A Coulomb centre in an anisotropic trap

(a) A particle in three dimensions has H = p₁² + p₂² + (9/4)p₃² − 4/r + x²/4 + y²/4 + z², with ħ = 1 and momenta p₁, p₂, p₃ along x, y, z. Enclose its lowest energy E₀.
(b) As in (a), with H = p₁² + p₂² + 4p₃² − 4/r + x²/4 + y²/4 + z².

Bounds are rounded outwards (lower ones down, upper ones up). Gaps and percentages come from the rounded numbers as printed.

(a) Split the coefficient of pᵢ² as sᵢ² + tᵢ². Expanding Σ‖(sᵢ∂ᵢ + κxᵢ/r)ψ‖² ≥ 0 gives Σsᵢ²pᵢ² ≥ (κ/r)Σsᵢ(1 − xᵢ²/r²) − κ², and the last sum is at least that of the two smallest sᵢ, so κ can be set to cancel the Coulomb term. The rest of each kinetic term goes to the trap, as t²p² + w²x² ≥ tw.

All of the kinetic energy: s = (1, 1, 3/2) needs κ = 4/(1 + 1) = 2, so E₀ ≥ −4.

One share for all axes: s = (24/25, 24/25, 36/25) leaves t = (7/25, 7/25, 21/50), and needs κ = 4/(24/25 + 24/25) = 25/12, so E₀ ≥ −625/144 + 7/50 + 7/50 + 21/50 = −2621/720 > −3.65.

A share for each axis: s = (1, 1, 6/5) leaves t = (0, 0, 9/10), and needs κ = 4/(1 + 1) = 2, so E₀ ≥ −4 + 9/10 = −31/10 = −3.1.

A radial state sees the averages over the axes, (17/12)(−∇² + V) with V = 6r²/17 − 48/(17r); call the bracket's lowest level ε. The state ψ = e^(−ar) has ⟨rⁿ⁺¹⟩/⟨rⁿ⟩ = (n + 3)/(2a), and kinetic energy a². So ⟨−∇² + V⟩ = a² + 18/(17a²) − 48a/17, which has a minimum near a = 1.65, and a = 5/3 gives ε ≤ 25/9 + 162/425 − 80/17 = −5917/3825 < −1.54. Hence, from the unrounded value, E₀ ≤ (17/12)ε ≤ −5917/2700 < −2.19.

So −3.10 ≤ E₀ ≤ −2.19, a gap of 23% of the kinetic energy (3.93). Numerically (uncertified) E₀ ≈ −2.361. On the same scale the lower bounds −4.00, −3.65 and −3.10 miss it by 42%, 33% and 19%, and the upper by 4.4%.

(b) All of the kinetic energy: s = (1, 1, 2) needs κ = 4/(1 + 1) = 2, so E₀ ≥ −4.

One share for all axes: s = (24/25, 24/25, 48/25) leaves t = (7/25, 7/25, 14/25), and needs κ = 4/(24/25 + 24/25) = 25/12, so E₀ ≥ −625/144 + 7/50 + 7/50 + 14/25 = −12601/3600 > −3.51.

A share for each axis: s = (1, 1, 6/5) leaves t = (0, 0, 8/5), and needs κ = 4/(1 + 1) = 2, so E₀ ≥ −4 + 8/5 = −12/5 = −2.4.

A radial state sees the averages over the axes, 2(−∇² + V) with V = r²/4 − 2/r; call the bracket's lowest level ε. Take ψ = (1 + 5r/3)φ with φ = e^(−2r), so that ψ′/φ = −10r/3 − 1/3. Averaging over the normalized φ², ⟨rⁿ⁺¹⟩/⟨rⁿ⟩ = (n + 3)/4, so ⟨1/r⟩ = 2, ⟨r⟩ = 3/4, ⟨r²⟩ = 3/4, ⟨r³⟩ = 15/16 and ⟨r⁴⟩ = 45/32. Then
  norm = ⟨25r²/9 + 10r/3 + 1⟩ = 25/12 + 5/2 + 1 = 67/12
  kinetic = ⟨100r²/9 + 20r/9 + 1/9⟩ = 25/3 + 5/3 + 1/9 = 91/9
  potential = ⟨25r⁴/36 + 5r³/6 + r²/4 − 50r/9 − 20/3 − 2/r⟩ = 125/128 + 25/32 + 3/16 − 25/6 − 20/3 − 4 = −4949/384
and ε ≤ (91/9 − 4949/384)/(67/12) = −3199/6432 < −0.49. Hence, from the unrounded value, E₀ ≤ 2ε ≤ −3199/3216 < −0.99.

So −2.40 ≤ E₀ ≤ −0.99, a gap of 38% of the kinetic energy (3.68). Numerically (uncertified) E₀ ≈ −1.372. On the same scale the lower bounds −4.00, −3.51 and −2.40 miss it by 71%, 58% and 28%, and the upper by 10%.